Ground-state bootstrap of a double well coupled to two harmonic modes

On the whole of ℝ³, with ħ = 1, H = ½(p_x² + p_y² + p_z²) + V and
  V = 0.5(x² − 1)² + 0.5(y − x²)² + 0.5(z − y)².
Bound the ground energy E₀ on both sides.

Bounds, including derived ones, are rounded outwards (lower ones down, upper ones up). Widths and growth factors come from the printed numbers, and keep two significant digits.

Expanded, V = x⁴ − x²y − x² + y² − yz + 0.5z² + 0.5. The ground state is invariant under x → −x. The partial derivatives of V are
  V_x = 4x³ − 2xy − 2x
  V_y = −x² + 2y − z
  V_z = −y + z
Stationarity, ⟨[H, O]⟩ = 0, gives
  O = xp_x: ⟨p_x²⟩ = 4⟨x⁴⟩ − 2⟨x²y⟩ − 2⟨x²⟩
  O = yp_y: ⟨p_y²⟩ = −⟨x²y⟩ + 2⟨y²⟩ − ⟨yz⟩
  O = zp_z: ⟨p_z²⟩ = −⟨yz⟩ + ⟨z²⟩
  O = p_y: −⟨x²⟩ + 2⟨y⟩ − ⟨z⟩ = 0
  O = p_z: −⟨y⟩ + ⟨z⟩ = 0
So E₀ = ⟨ε⟩, with ε = 3x⁴ − 2.5x²y − 2x² + 2y² − 2yz + z² + 0.5.

Every state has ⟨O†O⟩ ≥ 0, and the ground state also has ⟨O†[H, O]⟩ ≥ 0, as O cannot lower its energy. For O = ∂_x + W, with a polynomial W, these are ⟨P⟩ ≥ 0 and ⟨N⟩ ≥ 0, where
  P = xV_x + W² − W_x, N = ½V_xx − 2WV_x + 0.5|∇W|², and likewise in the other variables.

From below:
  O = ∂_x + 0.45x: P₁ = 4x⁴ − 2x²y − 1.7975x² − 0.45
  O = ∂_y + 1.3y − 0.45z − 0.89x²: P₂ = 0.7921x⁴ − 3.314x²y + 0.801x²z + 3.69y² − 2.17yz + 0.2025z² − 1.3
  O = ∂_z − 0.45y + 0.89z − 0.45x²: P₃ = 0.2025x⁴ + 0.405x²y − 0.801x²z + 0.2025y² − 1.801yz + 1.7921z² − 0.89
  ε − 0.5P₁ − 0.5P₂ − 0.5P₃ = 0.5027x⁴ − 0.0455x²y − 1.10125x² + 0.05375y² − 0.0145yz + 0.0027z² + 1.82
This equals 1.17 + vᵀGv, where the positive pivots of G's Gaussian elimination show that it is a sum of squares:
  v = (z, y, x², 1), G = [0.0027, −0.00725, 0, 0; −0.00725, 0.05375, −0.02275, 0; 0, −0.02275, 0.5027, −0.550625; 0, 0, −0.550625, 0.65], pivots ≈ 0.0027, 0.034, 0.49, 0.028
Hence E₀ ≥ 1.17.

From above:
  O = ∂_x + 3.7x: N₄ = −29.6x⁴ + 14.8x²y + 20.8x² − y + 5.845
  O = ∂_y + 1.4y − 0.05z − 0.01x²: N₅ = −0.02x⁴ + 2.84x²y − 0.12x²z + 0.0002x² − 5.6y² + 3yz − 0.1z² + 1.98125
  O = ∂_z − 0.05y + 0.99z + 0.06x²: N₆ = 0.12x²y − 0.12x²z + 0.0072x² − 0.1y² + 2.08yz − 1.98z² + 0.9913
  −ε − 0.103N₄ − 0.375N₅ − 0.53N₆ − 0.088V_y − 0.146V_z = 0.0563x⁴ − 0.153x²y + 0.1086x²z − 0.058291x² + 0.153y² − 0.2274yz + 0.0869z² + 0.073y − 0.058z − 2.37039275
This equals −2.4 + vᵀGv:
  v = (z, y, x², 1), G = [0.0869, −0.1137, 0.0543, −0.029; −0.1137, 0.153, −0.0765, 0.0365; 0.0543, −0.0765, 0.0563, −0.0291455; −0.029, 0.0365, −0.0291455, 0.02960725], pivots ≈ 0.087, 0.0042, 0.015, 0.0086
Hence E₀ ≤ 2.4.

Give weight 1 to x and weight 2 to y, z and each momentum. Both conditions, for all O up to a total weight, and stationarity, for products of two such O, form a semidefinite program in the moments. Its least and greatest ⟨H⟩ bound E₀, and its duals are checked exactly. The width between the bounds is relative to the zero-point energy, E₀ − min V ≈ 1.84.

constraints | free moments | lower | upper | width | seconds
⟨V⟩ with position moments only | 9 | 0 | none | — | 0.01
weight 2, without ⟨O†[H, O]⟩ ≥ 0 | 6 | 1.23 | none | — | 0.02
weight 2 (8 operators) | 6 | 1.23 | 2.23 | 0.54 | 0.04
weight 3 (14 operators) | 15 | 1.821 | 2.00 | 0.097 | 0.07
weight 4 (35 operators) | 31 | 1.835474 | 1.83586 | 2.1×10⁻⁴ | 0.3
weight 5 (56 operators) | 69 | 1.8355555 | 1.83555755 | 1.1×10⁻⁶ | 1
weight 6 (112 operators) | 107 | 1.83555672 | 1.83555674 | 1.1×10⁻⁸ | 15

Trial states give E₀ ≤ 1.96 (Hartree product) and E₀ ≤ 1.83555682 (24 oscillator states a variable). The bootstrap's upper bound passes the first at weight 4.

With constraints left out at weight 4, each bound's distance from the opposite end of the best interval, [1.83555672, 1.83555674], grows by the factor in brackets:

restriction | lower | upper
no O above weight 2 mixes variables | 1.811 (×300) | 1.935 (×330)
⟨O†O⟩ only without momenta | 1.55 (×3500) | 1.871 (×120)
⟨O†[H, O]⟩ ≥ 0 only to weight 3, stationarity kept | 1.8322 (×41) | 2.00 (×540)
⟨O†O⟩ only to weight 3 | 1.8335 (×25) | 1.8443 (×29)
no O of weight 4 acts on z | 1.83533 (×2.7) | 1.848 (×41)

The same constraints bound other means. The further columns are uncertified.

mean of | certified at weight 4 | a loose optimum at weight 2, without ⟨O†[H, O]⟩ ≥ 0 | Hartree product state
y | [0.48657, 0.48696] | 1.10 | 0.45
z | [0.48657, 0.48696] | 1.10 | 0.45
x² | [0.48657, 0.48696] | 1.103 | 0.45
y² | [0.73172, 0.73213] | 1.66 | 0.56
z² | [0.94177, 0.94218] | 1.89 | 0.71
x²y² | [0.45608, 0.45670] | not fixed | 0.25
yz | [0.49945, 0.49986] | 1.44 | 0.21
x²z² | [0.52053, 0.52120] | not fixed | 0.32
x⁴ | [0.56414, 0.56472] | 1.216 | 0.49

The loose optimum has ⟨x⁴⟩/⟨x²⟩² = 1.00, as if |x| took a single value, while the true ratio is in [2.379, 2.386]. The covariance of x² and y² is in [0.0995, 0.1007], so they are correlated. The variance of y is at least 0.494, so the dipole sum rule makes its polarizability at least 4 × 0.494² ≥ 0.976.